Ground-state bootstrap of two coupled Kerr oscillators and one linear mode

Bosonic modes a, b and c have, with no cut-off on the number of quanta,
  H = a†²a² + a†a + 0.5b†²b² + c†c − 0.5(a†²b + b†a²) − 0.5(a†²c + c†a²).
Bound its lowest eigenvalue E₀ on both sides.

Bounds, including derived ones, are rounded outwards (lower ones down, upper ones up). Widths come from the printed numbers.

H conserves a†a + 2b†b + 2c†c. Means are taken in a ground state, averaged over all phase rotations that fix H and complex conjugation, so they are real. The equations of motion are
  [a, H] = 2a†a² − a†b − a†c + a
  [b, H] = b†b² − 0.5a²
  [c, H] = −0.5a² + c
Stationarity, ⟨[O, H]⟩ = 0, gives
  O = b†a²: 4⟨a†b†a³⟩ − ⟨b†²a²b⟩ + 0.5⟨a†²a²⟩ − 2⟨a†b†ab⟩ − 2⟨a†c†ab⟩ + 4⟨b†a²⟩ − ⟨b†b⟩ − ⟨c†b⟩ = 0
  O = c†a²: 4⟨a†c†a³⟩ + 0.5⟨a†²a²⟩ − 2⟨a†c†ab⟩ − 2⟨a†c†ac⟩ + 3⟨c†a²⟩ − ⟨c†b⟩ − ⟨c†c⟩ = 0
No operator lowers the ground energy, so ⟨O†[H, O]⟩ ≥ 0:
  O = a: −2⟨a†²a²⟩ + ⟨b†a²⟩ + ⟨c†a²⟩ − ⟨a†a⟩ ≥ 0
  O = a†: 2⟨a†²a²⟩ − ⟨b†a²⟩ − ⟨c†a²⟩ + 5⟨a†a⟩ + 1 ≥ 0
  O = b: −⟨b†²b²⟩ + 0.5⟨b†a²⟩ ≥ 0
  O = b†: ⟨b†²b²⟩ − 0.5⟨b†a²⟩ + 2⟨b†b⟩ ≥ 0
  O = a†a: 2⟨b†a²⟩ + 2⟨c†a²⟩ ≥ 0
  O = a†b: 2⟨a†²b†a²b⟩ − ⟨a†b†²ab²⟩ + 0.5⟨a†b†a³⟩ − ⟨b†²a²b⟩ − ⟨b†c†a²b⟩ + 5⟨a†b†ab⟩ − ⟨b†²b²⟩ + 0.5⟨b†a²⟩ + ⟨b†b⟩ ≥ 0

For a short certificate, H equals −0.154 + 0.338(b†²)(b²) + Σ v†Gv, where the positive pivots of G's Gaussian elimination show that it is a sum of squares:
  v = (b†b, a†a, 1), G = [0.162, −0.03725, −0.1569; −0.03725, 0.00997, 0.036015; −0.1569, 0.036015, 0.154], pivots ≈ 0.16, 0.0014, 0.0020
    v†Gv = 0.00997a†²a² − 0.0745a†b†ab + 0.162b†²b² + 0.082a†a − 0.1518b†b + 0.154
  v = (a†b, a), G = [0.0745, −0.261; −0.261, 0.918], pivots ≈ 0.075, 0.0036
    v†Gv = 0.0745a†b†ab − 0.261(a†²b + b†a²) + 0.918a†a + 0.0745b†b
  v = (a², c, b), G = [0.99003, −0.5, −0.239; −0.5, 1, 0; −0.239, 0, 0.0773], pivots ≈ 0.99, 0.75, 1.1×10⁻⁴
    v†Gv = 0.99003a†²a² − 0.239(a†²b + b†a²) − 0.5(a†²c + c†a²) + 0.0773b†b + c†c
So E₀ ≥ −0.154.

By themselves, squares O†O with O above weight 2 add nothing, since their leading terms can't cancel. They count in the rows that impose both ⟨O†O⟩ ≥ 0 and ⟨O†[H, O]⟩ ≥ 0. The weights are 1 for a and b and 2 for c. The table has the least and greatest ⟨H⟩ that the constraints allow, for all O up to a weight, from exactly checked semidefinite duals. The width between them is relative to 0.135, the best upper bound's gain over the best coherent state, whose energy is about 0. The solver failed at weight 3.

constraints | free moments | lower | upper | width | seconds
squares only | 9 | −0.152 | none | — | 0.07
both, weight 2 | 14 | −0.152 | 0.006 | 1.2 | 0.2
both, weight 4 | 68 | −0.135321038 | −0.135321037 | 7.4×10⁻⁹ | 1

A trial state with 18 oscillator states a mode gives E₀ ≤ −0.135321037.

With ⟨H⟩ at most the trial state's energy, the constraints bound other means, beside uncertified values.

mean of | certified at weight 4 | an optimum with squares only
a†a | [0.06970, 0.06971] | 0.091
b†b | [0.95162, 0.95163] | 0.99
c†c | [0.01351, 0.01352] | 0.026
a†²a² | [0.06970, 0.06971] | 0.10
a†b†ab | [−0.00001, 0.00001] | 0.13

The vacuum gives E₀ ≤ 0. On the Fock states |0, 0, 1⟩, |0, 1, 0⟩, |2, 0, 0⟩,
  H = [1, 0, −0.5√2; 0, 0, −0.5√2; −0.5√2, −0.5√2, 4],
and the vector (0.12, 1, 0.19) gives E₀ ≤ −0.13531. The ratio ⟨a†²a²⟩/⟨a†a⟩² is in [14.3430, 14.3493], so the quanta are bunched. The covariance of a†a and b†b is negative, in [−0.06635, −0.06631].